Two electrons and a fixed charge of 1.2: a lower bound from the local energy, built term by term

Electrons 1 and 2 move around a fixed nucleus of charge 1.2. Their distances from it are a and b, and from each other u, and ∇ acts on the coordinates of both. E is the ground-state energy. In atomic units
  H = −∇²/2 + V, with V = −6/(5a) − 6/(5b) + 1/u.
A large variational calculation gives E ≈ −0.842277 (computed), and the continuum starts at −0.72. The task is to prove a lower bound without a basis set.

The configurations are |a − b| ≤ u ≤ a + b. The cosines of the triangle's angles at 1, 2 and the nucleus are c₁ = (a² + u² − b²)/(2au), c₂ = (b² + u² − a²)/(2bu) and c = (a² + b² − u²)/(2ab). The lowest state is unique and has no nodes, so it is a function of a, b and u that is symmetric in a and b. With Δ = ∇²,
  |∇a|² = 1, |∇b|² = 1, |∇u|² = 2, ∇a·∇b = 0, ∇a·∇u = c₁, ∇b·∇u = c₂, Δa = 2/a, Δb = 2/b, Δu = 4/u.

The local energy of φ = exp(−S) is
  W = Hφ/φ = V + ΔS/2 − |∇S|²/2.
For any state ψ of this form, integration by parts gives ⟨ψ|H − W|ψ⟩ = ∫|∇ψ − ψ∇φ/φ|²/2 ≥ 0, so E ≥ inf W (Barta's inequality). Here S must be finite inside the region. It may have cusps, but no kink across a surface, which would add a delta function to W. W is concave in the coefficients of S, so optimizing them is a convex problem with one constraint for each configuration, and only a few constraints are active. Adding a multiple of f to S changes W at the rate Δf/2 − ∇S·∇f. It can raise the best bound by at most its coefficient times the sum of these rates, weighted by the active constraints' Lagrange multipliers. Limits are for ε → 0⁺. Where W diverges, the constraint is that its leading coefficient is not negative, and the rates are those of that coefficient. The rates use the printed coefficients. Multipliers and optimized values are only computed. The multipliers add up to 1, apart from those where W diverges, and negligible ones are left out. “Proved” means that W ≥ the bound, with its denominators cleared, was verified rigorously for all configurations by Bernstein subdivision. Proved bounds are rounded down, and the gaps and their percentages come from the bounds and E as printed.

Start with S = α(a + b) + βu, for which
  W = (5α − 6)/(5a) + (5α − 6)/(5b) + (2β + 1)/u − α² − β² − αβc₁ − αβc₂.
With β = 0 and α = 1.2, E ≥ −1.44 is proved, which leaves a gap of 0.60 to the computed E.
At the optimum, the active constraints are:
  (1) a = 1/ε + 2, b = 2, u = 1/ε (electron 1 far away, in line on the same side of the nucleus): W → −α² − β² + α/2 − 3/5, multiplier 1
  (2) a = 2 + ε, b = ε, u = 2 (electron 2 at the nucleus, in line on the same side of the nucleus): εW → α − 6/5, multiplier 1.9
Constraint (1) lies on a = 1/ε + b, u = 1/ε, where
  W → (5α − 6)/(5b) − (α + β)²/2 − (α − β)²/2.

Each new term comes from a scan of simple ones, with constants sized from the variational wave function. Every candidate in turn is added, with all the coefficients roughly optimized, and one is picked by how much of the gap it closes, with a penalty for a long Δf. The other candidates shown are sampled afterwards, favouring those that gain, but leaving out any that beat it or nearly tie. Pairs of the candidates shown are tried too, though some may be skipped. A pair is kept only if it looks clearly better than those tried that include the term picked and have no tiny coefficient. The search also tries dropping a term that it added earlier, or changing any constant in it. These tries are reported only when they are adopted.

Round 1. About 120 candidates are tried for a term γf, including these:
  f = (a − u)²/(2 + a + u)² + (b − u)²/(2 + b + u)².
  f = ln(5 + a) + ln(5 + b), Δf = 2/(a(5 + a)) − 1/(5 + a)² + 2/(b(5 + b)) − 1/(5 + b)².
  f = b²/(a + u) + a²/(b + u), Δf = 6/(a + u) − 2b²/(a(a + u)²) − 4b²/(u(a + u)²) − 4bc₂/(a + u)² + 2b²(3 + 2c₁)/(a + u)³ + 6/(b + u) − 2a²/(b(b + u)²) − 4a²/(u(b + u)²) − 4ac₁/(b + u)² + 2a²(3 + 2c₂)/(b + u)³.
  f = ab/(2 + a + b + u), Δf = 2a/(b(2 + a + b + u)) + 2b/(a(2 + a + b + u)) − 2a(2 + c₂)/(2 + a + b + u)² − 4ab/(u(2 + a + b + u)²) − 2b(2 + c₁)/(2 + a + b + u)² + 4ab(2 + c₁ + c₂)/(2 + a + b + u)³.
  f = b²/(5 + a + u) + a²/(5 + b + u).
  f = (a − u)²/(5 + a + u)² + (b − u)²/(5 + b + u)².
  f = au/(a + u) + bu/(b + u).
The rates are left out, because not all their weighted sums are reliable.
With all the coefficients optimized again:
  f | best γ | bound
  (a − u)²/(2 + a + u)² + (b − u)²/(2 + b + u)² | no gain (meaning under about 1% of what is left to gain)
  ln(5 + a) + ln(5 + b) | 5.7 | −1.03
  b²/(a + u) + a²/(b + u) | −0.11 | −1.14
  ab/(2 + a + b + u) | no gain
  b²/(5 + a + u) + a²/(5 + b + u) | −0.24 | −1.30
  (a − u)²/(5 + a + u)² + (b − u)²/(5 + b + u)² | no gain
  au/(a + u) + bu/(b + u) | 0.34 | −1.20
Keep ln(5 + a) + ln(5 + b), so that S = α(a + b) + βu + γ(ln(5 + a) + ln(5 + b)).
With γ = 6, β = −0.05 and α = 0.09, E ≥ −1.036 is proved, which leaves a gap of 0.19.
At the optimum, the active constraints are:
  (1) a = 4.29, b = 0.48, u = 3.81 (in line on the same side of the nucleus): multiplier 0.54
  (2) a = 1.3, b = 1.2, u = 2.5 (in line on opposite sides of the nucleus): multiplier 0.46
Constraint (1) lies on a = b + ℓ, u = ℓ for some ℓ, where
  W = (5α − 6)/(5b) + (2β + 1)/ℓ + γ/(b(5 + b)) − γ/(2(5 + b)²) + γ/((5 + b + ℓ)(b + ℓ)) − γ/(2(5 + b + ℓ)²) + (5α − 6)/(5(b + ℓ)) − (α + β + γ/(5 + b + ℓ))²/2 − (α − β + γ/(5 + b))²/2.

Round 2. About 120 candidates are tried for a term δf, including these:
  f = b/(20 + a + u) + a/(20 + b + u).
  f = ln(1 + u), Δf = 4/(u(1 + u)) − 2/(1 + u)².
  f = (a − b)²/(1 + u), Δf = 4(a − b)/(a(1 + u)) − 4(a − b)/(b(1 + u)) + 4/(1 + u) − 4(a − b)²/(u(1 + u)²) + 4(a − b)(c₂ − c₁)/(1 + u)² + 4(a − b)²/(1 + u)³.
  f = 1/(5 + a + u) + 1/(5 + b + u), Δf = −2/(a(5 + a + u)²) − 4/(u(5 + a + u)²) + 2(3 + 2c₁)/(5 + a + u)³ − 2/(b(5 + b + u)²) − 4/(u(5 + b + u)²) + 2(3 + 2c₂)/(5 + b + u)³.
  f = (a − u)²/(2 + a + u) + (b − u)²/(2 + b + u).
  f = u²/(3 + u), Δf = 12/(3 + u) − 12u/(3 + u)² + 4u²/(3 + u)³.
With all the coefficients optimized again:
  f | rates at (1), (2) | weighted sum | best δ | bound
  b/(20 + a + u) + a/(20 + b + u) | −0.0028, −0.013 | −0.0075 | −6.3 | −0.990
  ln(1 + u) | 0.18, −0.42 | −0.096 | −0.57 | −1.001
  (a − b)²/(1 + u) | −2.7, 0.57 | −1.2 | −0.11 | −0.956
  1/(5 + a + u) + 1/(5 + b + u) | −0.022, 0.051 | 0.012 | 4.2 | −1.007
  (a − u)²/(2 + a + u) + (b − u)²/(2 + b + u) | 0.33, −0.46 | −0.033 | no gain
  u²/(3 + u) | 0.92, −0.73 | 0.16 | 0.41 | −1.001
Keep (a − b)²/(1 + u), so that S = α(a + b) + βu + γ(ln(5 + a) + ln(5 + b)) + δ(a − b)²/(1 + u).
With δ = −0.1, γ = 4, β = −0.13 and α = 0.4, E ≥ −0.958 is proved, which leaves a gap of 0.12.
At the optimum, the active constraints are:
  (1) a = 3.51, b = 0.84, u = 3.2 (62° apart as seen from the nucleus): multiplier 0.71
  (2) a = 1.07, b = 1.07, u = 2.14 (in line on opposite sides of the nucleus): multiplier 0.29
  (3) a = ε + ε², b = ε², u = ε (both at the nucleus, in line on the same side of the nucleus): ε²W → α + γ/5 − 6/5, multiplier 0.31
Constraint (2) lies on a = 0.5u, b = 0.5u, where
  W = (20α + 10β − 19)/(5u) + 2δ/(1 + u) + 4γ/(u(5 + 0.5u)) − γ/(5 + 0.5u)² − (α + β + γ/(5 + 0.5u))².

Round 3. About 120 candidates are tried for a term ηf, including these:
  f = (b − u)²/(5 + a) + (a − u)²/(5 + b).
  f = u²/(3 + a + b), Δf = 12/(3 + a + b) − 2u²/(a(3 + a + b)²) − 2u²/(b(3 + a + b)²) − 4u(c₁ + c₂)/(3 + a + b)² + 4u²/(3 + a + b)³.
  f = b²/(a + u) + a²/(b + u).
  f = ab/(1 + a + b), Δf = 2a/(b(1 + a + b)) + 2b/(a(1 + a + b)) − 4a/(1 + a + b)² − 4b/(1 + a + b)² + 4ab/(1 + a + b)³.
  f = (a − u)/(2 + a + u) + (b − u)/(2 + b + u).
  f = ab/(10 + a + b), Δf = 2a/(b(10 + a + b)) + 2b/(a(10 + a + b)) − 4a/(10 + a + b)² − 4b/(10 + a + b)² + 4ab/(10 + a + b)³.
  f = u²/(10 + a + b)², Δf = 12/(10 + a + b)² − 4u²/(a(10 + a + b)³) − 4u²/(b(10 + a + b)³) − 8u(c₁ + c₂)/(10 + a + b)³ + 12u²/(10 + a + b)⁴.
With all the coefficients optimized again:
  f | rates at (1), (2), (3) | weighted sum | best η | bound
  (b − u)²/(5 + a) + (a − u)²/(5 + b) | 0.72, −0.43, 0 | 0.39 | 0.076 | −0.938
  u²/(3 + a + b) | 0.66, −0.64, 0 | 0.28 | 0.11 | −0.927
  b²/(a + u) + a²/(b + u) | −0.45, 0.77, −1 | −0.41 | −0.072 | −0.938
  ab/(1 + a + b) | −0.16, −0.14, 0 | −0.15 | −0.45 | −0.905
  (a − u)/(2 + a + u) + (b − u)/(2 + b + u) | −0.12, 0.28, 0.5 | 0.15 | 0.39 | −0.909
  ab/(10 + a + b) | −0.046, −0.012, 0 | −0.036 | −0.27 | −0.948
  u²/(10 + a + b)² | 0.023, −0.022, 0 | 0.010 | 2.3 | −0.934
Keep ab/(1 + a + b), so that S = α(a + b) + βu + γ(ln(5 + a) + ln(5 + b)) + δ(a − b)²/(1 + u) + ηab/(1 + a + b).
With η = −0.45, δ = −0.23, γ = 1.7, β = −0.2 and α = 0.86, E ≥ −0.907 is proved, which leaves a gap of 0.065.
At the optimum, the active constraints are:
  (1) a = 2.38, b = 0.86, u = 2.34 (77° apart as seen from the nucleus): multiplier 0.89
  (2) a = 1/ε + 0.415, b = 0.415, u = 1/ε + 0.83 (electron 1 far away, in line on opposite sides of the nucleus): multiplier 0.11
  (3) a = ε + ε², b = ε², u = ε (both at the nucleus, in line on the same side of the nucleus): ε²W → α + γ/5 − 6/5, multiplier 0.15
Constraint (2) lies on a = 1/ε + 0.5ℓ, b = 0.5ℓ, u = 1/ε + ℓ for some ℓ, where
  W → 2(5α − 10δ + 5η − 6)/(5ℓ) − (α + β + δ)²/2 + 2γ/(ℓ(5 + 0.5ℓ)) − γ/(2(5 + 0.5ℓ)²) − (α + β − 3δ + η + γ/(5 + 0.5ℓ))²/2.

Round 4. About 110 candidates are tried for a term ζf, including these:
  f = au/(a + u) + bu/(b + u).
  f = (b − u)/(0.5 + a) + (a − u)/(0.5 + b), Δf = 2/(b(0.5 + a)) − 4/(u(0.5 + a)) − 2(b − u)/(a(0.5 + a)²) + 2c₁/(0.5 + a)² + 2(b − u)/(0.5 + a)³ + 2/(a(0.5 + b)) − 4/(u(0.5 + b)) − 2(a − u)/(b(0.5 + b)²) + 2c₂/(0.5 + b)² + 2(a − u)/(0.5 + b)³.
  f = ln(1 + a − b + u) + ln(1 − a + b + u), Δf = 2/(a(1 + a − b + u)) − 2/(b(1 + a − b + u)) + 4/(u(1 + a − b + u)) − 2(2 + c₁ − c₂)/(1 + a − b + u)² − 2/(a(1 − a + b + u)) + 2/(b(1 − a + b + u)) + 4/(u(1 − a + b + u)) − 2(2 − c₁ + c₂)/(1 − a + b + u)².
  f = ab/(20 + a + b + u), Δf = 2a/(b(20 + a + b + u)) + 2b/(a(20 + a + b + u)) − 2a(2 + c₂)/(20 + a + b + u)² − 4ab/(u(20 + a + b + u)²) − 2b(2 + c₁)/(20 + a + b + u)² + 4ab(2 + c₁ + c₂)/(20 + a + b + u)³.
  f = a²/(2 + a + b + u) + b²/(2 + a + b + u).
With all the coefficients optimized again:
  f | rates at (1), (2), (3) | weighted sum | best ζ | bound
  au/(a + u) + bu/(b + u) | −0.24, 0.68, 1 | 0.011 | no gain
  (b − u)/(0.5 + a) + (a − u)/(0.5 + b) | −0.34, 2.6, 2 | 0.28 | 0.019 | −0.902
  ln(1 + a − b + u) + ln(1 − a + b + u) | −0.21, −0.61, 0 | −0.25 | −0.083 | −0.891
  ab/(20 + a + b + u) | −0.013, 0.60, 0 | 0.054 | 0.15 | −0.902
  a²/(2 + a + b + u) + b²/(2 + a + b + u) | −0.0050, −0.21, 0 | −0.028 | −0.094 | −0.903
Keep ln(1 + a − b + u) + ln(1 − a + b + u), so that S = α(a + b) + βu + γ(ln(5 + a) + ln(5 + b)) + δ(a − b)²/(1 + u) + ηab/(1 + a + b) + ζ(ln(1 + a − b + u) + ln(1 − a + b + u)).
With ζ = −0.08, η = −0.4, δ = −0.24, γ = 2.4, β = −0.136 and α = 0.735, E ≥ −0.894 is proved, which leaves a gap of 0.052.
At the optimum, the active constraints are:
  (1) a = 2.28, b = 0.83, u = 2.27 (79° apart as seen from the nucleus): multiplier 0.79
  (2) a = 1/ε + 1, b = 1, u = 1/ε + 2 (electron 1 far away, in line on opposite sides of the nucleus): multiplier 0.15
  (3) a = 2.87, b = 0.35, u = 2.52 (in line on the same side of the nucleus): multiplier 0.06
  (4) a = 1.2 + ε, b = ε, u = 1.2 (electron 2 at the nucleus, in line on the same side of the nucleus): εW → α + γ/5 − 12δ/11 + 12ζ/17 + 6η/11 − 6/5, multiplier 0.16

Round 5. About 110 candidates are tried for a term κf, including these:
  f = abu/(20 + a + b + u)³.
  f = b/(5 + a + u) + a/(5 + b + u).
  f = u²/(3 + a + b)², Δf = 12/(3 + a + b)² − 4u²/(a(3 + a + b)³) − 4u²/(b(3 + a + b)³) − 8u(c₁ + c₂)/(3 + a + b)³ + 12u²/(3 + a + b)⁴.
  f = abu/(5 + a + b + u)³.
  f = u/(10 + a + b), Δf = 4/(u(10 + a + b)) − 2(c₁ + c₂)/(10 + a + b)² − 2u/(a(10 + a + b)²) − 2u/(b(10 + a + b)²) + 4u/(10 + a + b)³.
  f = au/(2 + a + u) + bu/(2 + b + u).
With all the coefficients optimized again:
  f | rates at (1), (2), (3), (4) | weighted sum | best κ | bound
  abu/(20 + a + b + u)³ | −0.000010, 0, 0.00051, 0.00013 | 0.000044 | 28 | −0.891
  b/(5 + a + u) + a/(5 + b + u) | −0.031, 0, −0.032, 0.10 | −0.010 | −0.32 | −0.890
  u²/(3 + a + b)² | 0.064, 0, 0.20, −0.039 | 0.056 | 0.33 | −0.878
  abu/(5 + a + b + u)³ | −0.00143, 0, 0.00596, 0.00355 | −0.00020 | no gain
  u/(10 + a + b) | 0.013, 0, 0.095, −0.0096 | 0.014 | 1.0 | −0.886
  au/(2 + a + u) + bu/(2 + b + u) | −0.086, −0.76, 0.87, 0.38 | −0.069 | −0.12 | −0.886
Keep u²/(3 + a + b)², so that S = α(a + b) + βu + γ(ln(5 + a) + ln(5 + b)) + δ(a − b)²/(1 + u) + ηab/(1 + a + b) + ζ(ln(1 + a − b + u) + ln(1 − a + b + u)) + κu²/(3 + a + b)².
With κ = 0.34, ζ = −0.09, η = −0.37, δ = −0.252, γ = 2.1, β = −0.174 and α = 0.785, E ≥ −0.88 is proved, which leaves a gap of 0.038.

So far, S = 0.785(a + b) − 0.174u + 2.1(ln(5 + a) + ln(5 + b)) − 0.252(a − b)²/(1 + u) − 0.37ab/(1 + a + b) − 0.09(ln(1 + a − b + u) + ln(1 − a + b + u)) + 0.34u²/(3 + a + b)²
gives E ≥ −0.88. The gap is 6.3% of the first one, and 31% of the binding energy. Optimized, all the terms give −0.878, and leaving out one that was added earlier would give:
  without ln(5 + a) + ln(5 + b): −1.28
  without (a − b)²/(1 + u): −0.995
  without ab/(1 + a + b): −0.950
  without ln(1 + a − b + u) + ln(1 − a + b + u): −0.901

The search went further. Those steps are left out, as each gained little or was not proved, but they did lead to a better bound. The best one proved is E ≥ −0.872, which leaves a gap of 0.030, and comes from
  S = 0.821(a + b) − 0.189u + 1.8(ln(5 + a) + ln(5 + b)) − 0.267(a − b)²/(1 + u) − 0.37ab/(1 + a + b) − 0.1(ln(1 + a − b + u) + ln(1 − a + b + u)) + 0.5u²/(3 + a + b)² + 0.03 ln(1 + a + b − u) + 0.5u²/(10 + a + b)².